Frustrating spins 1 on a gyroelongated triangular pyramid

All 7 sites have spin s = 1. H = Σ J Sᵢ·Sⱼ over 15 bonds:
J = 1 on 1–4, 1–5, 2–5, 2–6, 3–4, 3–6
J = −1 on 1–7, 2–7, 3–7
J = x on 1–2, 1–3, 2–3, 4–5, 4–6, 5–6
As x rises from 0, bound the first point x* at which the ground state's total spin changes.

Bounds are rounded outwards (lower ones down, upper ones up), and the intercepts and slopes of the states' lines are rounded up.

Write H = A + xB. For x ≤ 0, Lieb–Mattis applies to the sublattices {1,2,3,7} and {4,5,6}, of spins 4×1 = 4 and 3×1 = 3, so S = 1. Let E be the lowest energy with S = 1, and F that of the other 7 sectors. Certified diagonalization (<0.1 s) gives, at x = 0:
S | multiplets | energy ≥ | slope ⟨B⟩ ≤
0 | 36 | −7.923 | 2.447
1 | 91 | −11.052 | 5.472
2 | 105 | −10.118 | 5.493
3 | 84 | −8.653 | 5.547
4 | 49 | −6.607 | 5.684
The 3 sectors left out have energy ≥ −3.981.

Split B into solvable pieces, with S(…) summing spins:
  0.5 S(1,2,3)² ≥ 0
  0.5 S(4,5,6)² ≥ 0
Subtract the squares' s(s+1) terms, 3×2 = 6. So B ≥ −6. By Weyl, F ≥ −10.118 − 6x while E's state at x = 0 gives E ≤ −11.051 + 5.472x, so x* ≥ 0.933/11.472 ≥ 0.0813.

E and F are concave, so they lie above their chords and below their states' lines ⟨A⟩ + x⟨B⟩. The spin holds while one of E's lines is under F's chords, and has changed once one of F's lines is under E's chords.
x = 2: E ≥ −13.971 with line −3.909 − 5.03x, and F ≥ −12.945 (S = 2) with line −4.012 − 4.465x.
  −11.051 + 5.472x minus F's chord is −0.933 at 0 and 12.838 at 2, so x* ≥ 2×0.933/13.771 ≥ 0.13.
x = 1: E ≥ −9.287 with line −5.079 − 4.207x, and F ≥ −8.791 (S = 2) with line −5.165 − 3.625x.
  −11.051 + 5.472x minus F's chord is −0.933 at 0 and 3.212 at 1, so x* ≥ 1×0.933/4.145 ≥ 0.22.
x = 0.5: E ≥ −8.612 with line −10.429 + 3.635x, and F ≥ −7.766 (S = 2) with line −8.108 + 0.688x.
  [0, 0.5] is safe: at worst, where two of E's lines meet at 0.622/1.837, −9.198 < −8.526.
  −10.429 + 3.635x minus F's chord is −0.8455 at 0.5 and 1.997 at 1, so x* ≥ 0.5 + 0.5×0.8455/2.8425 ≥ 0.64.
x = 0.8: E ≥ −8.513 with line −5.906 − 3.257x, and F ≥ −8.126 (S = 2) with line −5.812 − 2.891x.
  [0.5, 0.8] is safe: at worst, where two of E's lines meet at 4.523/6.892, −8.043 < −7.954.
  [0.8, 1] is safe: at worst, where two of E's lines meet at 0.827/0.95, −8.741 < −8.361.
  [1, 2] is safe: at worst, at 1, −9.286 < −8.791.

So S = 1 for every x up to 2, and x* is larger, if it exists. Classical spins start to cant near 0.461. Further diagonalization finds a ground state with S = 1 at x = 3, 5 and 10.